The best shape of cluster for the ionic t–V model on a chain with triangles and four sites per cell at n = 3/4

Spinless fermions move on an infinite one-dimensional lattice with sites A, B, C and D in each cell. Each cell's bonds, with the far end's cell offset in brackets, are of three types:
  α: A–B, C–D
  β: B–D, D–B(1)
  γ: B–B(1), D–D(1)
Coordination numbers are 1 for A and C, and 5 for B and D.

  H = Σ_bonds [−t T_ij + V n_i n_j] + Σ_sites ε n_i,

with T_ij = c†_i c_j + h.c. and n_i = c†_i c_i. Here t = 1 and V = 6; ε = 0.25 on A and C; ε = −0.25 on B and D. There are n = 3/4 fermions per site, or 3 per cell, and e is the ground-state energy per site.

Which of these clusters of seven sites gives the highest lower bound on e? Sites are named by position, so B1 is site B of cell 1.
  (a) A0 B0 B1 B2 B3 B4 D4
  (b) B0 D0 D1 D2 C3 D3 D4
  (c) B0 C0 D0 D1 C2 D2 B3
  (d) A0 B0 D0 B1 B2 B3 B4
  (e) B0 C0 D0 B1 B2 D2 D3
  (f) B0 C0 D0 A1 B1 D1 B2
  (g) A0 B0 D0 B1 D1 B2 D2
  (h) B0 C0 D0 B1 D1 B2 D2
  (i) B0 D0 A1 B1 D1 B2 D2

Bounds are rounded outwards (lower ones down, upper ones up). Gaps come from the printed numbers.

Averaging a ground state over the lattice's symmetries keeps its energy and gives equivalent terms equal means. The equivalent sites are A ~ C and B ~ D. So if a cluster operator h has the same total coefficient, for each type of term, as one cell of H − μ Σ n_i, then 4e − 3μ = ⟨h⟩, which is at least the lowest level λ of h over all sectors of particle number. Each bound has its own best μ, and a cluster's means refer to a mixture of the lowest states of h with the right density. A cell has two α bonds, two β bonds and two γ bonds, so with the sites numbered as listed, equal weights are:
cluster | bonds | shape | weight of a bond (α, β, γ) | of a site (A, B)
(a) | α 12, β 67, γ 23 34 45 56 | path | 2, 2, 1/2 | 2, 1/3
(b) | α 56, β 12, γ 23 34 46 67 | tree | 2, 2, 1/2 | 2, 1/3
(c) | α 23 56, β 13 67, γ 34 46 | tree | 1, 1, 1 | 1, 2/5
(d) | α 12, β 23 34, γ 24 45 56 67 | triangle, four dangling sites | 2, 1, 1/2 | 2, 1/3
(e) | α 23, β 13 34 56, γ 14 45 67 | triangle, four dangling sites | 2, 2/3, 2/3 | 2, 1/3
(f) | α 23 45, β 13 35 56 67, γ 15 36 57 | three triangles, two dangling sites | 1, 1/2, 2/3 | 1, 2/5
(g) | α 12, β 23 34 45 56 67, γ 24 35 46 57 | four triangles, one dangling site | 2, 2/5, 1/2 | 2, 1/3
(h) | α 23, β 13 34 45 56 67, γ 14 35 46 57 | four triangles, one dangling site | 2, 2/5, 1/2 | 2, 1/3
(i) | α 34, β 12 24 45 56 67, γ 14 25 46 57 | four triangles, one dangling site | 2, 2/5, 1/2 | 2, 1/3

Upper bounds come from trial states. Uncorrelated sites, filled at random so as to minimize just the on-site terms, have energy 7.4375. A Hartree–Fock state in a doubled cell (densities that differ by up to 0.87 on equivalent sites) gives e ≤ 2.1855. A matrix-product state of bond dimension 16 gives e ≤ 2.1806. A gap is the distance from a lower bound to 2.1806, relative to the energy 7.4375 − 2.1806 = 5.2569 gained over the uncorrelated sites.

Each bound is at its best μ. N lists the particle numbers in one optimal mixture, with uncertified probabilities.
cluster | equal weights | optimized weights | gap | N | seconds
(a) | −0.2732 | 1.2738 | 17% | 3 (0.02), 4 (0.94), 5 (0.04) | 0.3
(b) | −0.5381 | 1.2742 | 17% | 3 (0.04), 4 (0.90), 5 (0.06) | 0.2
(c) | −0.1403 | 1.3137 | 16% | 4 (0.50), 5 (0.50) | 0.1
(d) | −0.1170 | 1.9923 | 3.6% | 3 (0.08), 4 (0.82), 5 (0.10) | 0.3
(e) | −0.0810 | 1.9892 | 3.6% | 2 (0.01), 3 (0.12), 4 (0.72), 5 (0.14), 6 (0.01) | 0.3
(f) | 0.2870 | 2.0775 | 2.0% | 3 (0.01), 4 (0.50), 5 (0.47), 6 (0.02) | 0.2
(g) | 0.4461 | 2.0911 | 1.7% | 3 (0.22), 4 (0.55), 5 (0.23) | 0.3
(h) | 0.4346 | 2.0918 | 1.7% | 3 (0.22), 4 (0.55), 5 (0.23) | 0.3
(i) | 0.3761 | 2.0925 | 1.7% | 3 (0.22), 4 (0.55), 5 (0.23) | 0.3

Cluster (i) is best after optimization, while with equal weights (g) is best. Here a cluster with more bonds always gives the better optimized bound. Reweighting helps (d) most, by 2.1093.

The weights of (a), at μ = 18.52, round to
  h = −2 T_12 − 2 T_67 − 0.45 T_45 − 1.55 T_56 + 12 n_1 n_2 + 12 n_6 n_7 + 1.25 n_3 n_4 − 0.22 n_4 n_5 + 10.97 n_5 n_6 − 36.54 n_1 − 12.17 n_2 − 0.64 n_3 − 0.53 n_4 − 5.53 n_5 − 12.2 n_6 − 6.47 n_7.
With 0, 1, 2, … fermions the lowest levels are about 0.00, −36.70, −49.82, −50.462, −50.469, −50.469, −49.86, −38.08. The proved minimum gives e ≥ [−50.4695 + 18.52 × 3]/4 ≥ 1.2726. A separate certificate, not shown, has less rounded coefficients, and its own minimum over all particle numbers gives 1.2738.

For (i), at μ = 18.5, h is the sum over rows of the coefficient times the average of the operators.
operators | equal share | mean at equal shares (uncertified) | optimized coefficient, rounded
T_ij on β bonds, total −2:
  T_12 | 1/5 | 0.22 | −0.16
  T_24 | 1/5 | 0.04 | −0.56
  T_45 | 1/5 | 0.03 | −0.62
  T_56 | 1/5 | −0.01 | −0.52
  T_67 | 1/5 | 0.66 | −0.14
T_ij on γ bonds, total −2:
  T_14 | 1/4 | 0.07 | −0.65
  T_25 | 1/4 | 0.79 | −0.37
  T_46 | 1/4 | 0.04 | −0.46
  T_57 | 1/4 | 0.47 | −0.52
n_i n_j on β bonds, total 12:
  n_1 n_2 | 1/5 | 0.49 | 1.18
  n_2 n_4 | 1/5 | 0.01 | 3.01
  n_4 n_5 | 1/5 | 0.004 | 4.04
  n_5 n_6 | 1/5 | 0.34 | 2.87
  n_6 n_7 | 1/5 | 0.17 | 0.9
n_i n_j on γ bonds, total 12:
  n_1 n_4 | 1/4 | 0.01 | 2.33
  n_2 n_5 | 1/4 | 0.02 | 3.55
  n_4 n_6 | 1/4 | 0.01 | 4.38
  n_5 n_7 | 1/4 | 0.04 | 1.74
n_i on B and D, total −37.5:
  n_1 | 1/6 | 0.95 | −2.01
  n_2 | 1/6 | 0.54 | −3.93
  n_4 | 1/6 | 0.01 | −19.4
  n_5 | 1/6 | 0.39 | −6.48
  n_6 | 1/6 | 0.78 | −4.11
  n_7 | 1/6 | 0.37 | −1.57
The terms that leave no choice add −2 T_34 + 12 n_3 n_4 − 36.5 n_3.
The levels are about 0.00, −36.73, −44.55, −47.122, −47.132, −47.134, −44.95, −38.00. The proved minimum gives e ≥ [−47.1337 + 18.5 × 3]/4 ≥ 2.0915. A separate certificate with less rounded coefficients gives 2.0925. Equal weights let ⟨n_1⟩ exceed ⟨n_4⟩ by 0.94, and the optimum brings both to about 0.50.

The gap 0.0881 of (i) splits among the terms of H by the difference of their uncertified means:
term | coefficient per site | mean in the bound | in the best trial state | part of the gap
T_ij on α bonds | −0.5 | 0.0720 | 0.0573 | 0.0074
T_ij on β bonds | −0.5 | 0.1515 | 0.1477 | 0.0019
T_ij on γ bonds | −0.5 | 0.4901 | 0.3016 | 0.0943
n_i n_j on β bonds | 3 | 0.2335 | 0.2393 | 0.0174
n_i n_j on γ bonds | 3 | 0.0623 | 0.0513 | −0.0330
Three smaller terms, not listed, make up 0.0002. These approximate parts add up to 0.0882.

Two shapes can share H, each adding its own λ. Pairing (i) with (a), (b), (c), (d), (e), (f), (g) or (h) gains nothing at this precision.

Result: 2.0925 ≤ e ≤ 2.1806, a gap of 1.7%. The lower bound comes from the separate certificate for cluster (i).

With V set to zero, the optimized bounds become (a) −0.8335, (b) −0.8317, (c) −0.7806, (d) −0.6003, (e) −0.6095, (f) −0.5850, (g) −0.5653, (h) −0.5675 and (i) −0.5573, so the lead is unchanged.